Temple and Lehmann bounds for a potential that changes its power in the p wave

In the continuum in three dimensions, H = −∇² + V(r) (ħ = 1, mass ½), with V(r) = 4r³/(1 + r). Bound the lowest level E with ℓ = 1, using N-term polynomials in r times r² e^(−2r) or in r² times r² e^(−0.8r²) as reduced radial functions. Errors are relative to the kinetic energy.

Bounds are rounded outwards (lower ones down, upper ones up), and Temple's parameter ρ is rounded down. Errors and the gap come from the printed numbers.

Temple's bound, E ≥ ⟨H⟩ − σ²/(ρ − ⟨H⟩) with σ² = ⟨H²⟩ − ⟨H⟩², follows from (H − E)(H − ρ) ≥ 0. It needs a ρ above ⟨H⟩ and no higher than the rest of this sector's spectrum. Interval arithmetic shows V ≥ −1.274 + 2.9584r². That harmonic potential, a constant plus b²r² with b = 1.72, adds b(4n + 5) to that constant for n nodes. It therefore has its second level at −1.274 + 1.72·9 ≈ 14.206, so take ρ = 14.2. For reference, node counting gives 7.59858044 < E < 7.59858045, with a kinetic energy near 4.16. The tables give the N-term Ritz upper bound, that state's variance and Temple bound, and Lehmann's lower bound. Brackets give errors from the middle of the node count's interval.

For u = r² e^(−2r), Hu/u = 8/r − 4 + 4r³/(1 + r). ⟨1/r⟩ = 1 and ⟨r³/(1 + r)⟩ ≈ 1.154252, so ⟨H⟩ ≈ 8.61701. The square is 64/r² − 64/r + 16 + 64r²/(1 + r) − 32r³/(1 + r) + 16r⁶/(1 + r)², so ⟨H²⟩ ≈ 85.333 − 64.000 + 16.000 + 46.128 − 36.936 + 48.553 ≈ 95.078 and σ² ≈ 20.825. Temple subtracts 20.825/5.5830 ≈ 3.730.
With u normalized and ru added, the matrices of 1, H and H² are S ≈ [[1, 1.25], [1.25, 1.875]], H ≈ [[8.61701, 11.508], [11.508, 21.242]] and G ≈ [[95.0776, 138.807], [138.807, 345.267]]. From the unrounded entries, Ritz's equation is λ² − 27.6126λ + 161.948 ≈ 0. Lehmann's bound, the best Temple bound in the span, is the root below ρ of det(G − ρH − λ(H − ρS)), here λ² − 45.3341λ + 201.568 ≈ 0.
N | Ritz | its σ² | its Temple bound | Lehmann
1 | 8.62 (25%) | 20.82 | 4.88 (65%) | 4.88 (65%)
2 | 8.46 (21%) | 20.61 | 4.86 (66%) | 4.99 (63%)
3 | 7.97 (8.9%) | 10.56 | 6.27 (32%) | 6.85 (18%)
4 | 7.674 (1.8%) | 3.93 | 7.07 (13%) | 7.37 (5.5%)
6 | 7.639 (0.97%) | 2.50 | 7.25 (8.4%) | 7.47 (3.1%)
8 | 7.6032 (0.11%) | 0.475 | 7.531 (1.6%) | 7.573 (0.61%)
At N = 8 (1.3 s), the Ritz state's innermost 1% of probability carries 69% of σ², and its outermost 1% carries 14%.

For u = r² e^(−0.8r²), Hu/u = 8 − 2.56r² + 4r³/(1 + r). ⟨r²⟩ = 25/16 = 1.5625 and ⟨r³/(1 + r)⟩ ≈ 0.90189633, so ⟨H⟩ ≈ 7.6075853. The square is 64 − 40.96r² + 6.5536r⁴ + 64r³/(1 + r) − 20.48r⁵/(1 + r) + 16r⁶/(1 + r)², so ⟨H²⟩ ≈ 64.0000000 − 64.0000000 + 22.4000000 + 57.7213654 − 42.7972596 + 20.6328000 ≈ 57.956906 and σ² ≈ 0.08155. Temple subtracts 0.08155/6.592 ≈ 0.01237.
Adding r²u gives S ≈ [[1, 1.5625], [1.5625, 3.41797]], H ≈ [[7.60759, 12.1088], [12.1088, 33.4938]] and G ≈ [[57.9569, 95.5735], [95.5735, 364.99]]. From the unrounded entries, Ritz's equation is λ² − 22.17592λ + 110.7794 ≈ 0. Lehmann's is λ² − 23.56962λ + 121.3421 ≈ 0.
N | Ritz | its σ² | its Temple bound | Lehmann
1 | 7.6076 (0.22%) | 0.0816 | 7.5952 (0.081%) | 7.5952 (0.081%)
2 | 7.60035 (0.043%) | 0.0255 | 7.5964 (0.052%) | 7.5967 (0.045%)
3 | 7.59888 (0.0072%) | 0.00629 | 7.59792 (0.016%) | 7.59794 (0.015%)
4 | 7.598619 (0.00093%) | 0.00110 | 7.59845 (0.0031%) | 7.59845 (0.0031%)
6 | 7.5985828 (0.000057%) | 0.000103 | 7.598567 (0.00032%) | 7.598567 (0.00032%)
8 | 7.59858084 (9.5×10⁻⁶%) | 0.0000230 | 7.5985773 (0.000076%) | 7.5985773 (0.000076%)
At N = 8 (1.2 s), the Ritz state's innermost 1% of probability carries 37% of σ², and its outermost 1% carries 21%. The node count's ρ = 14.51 would take Lehmann's bound to 7.5985776 (0.000068%).

With ρ = 14.2, the tables give at best 7.5985773 ≤ E ≤ 7.59858084, a gap of 0.000085%.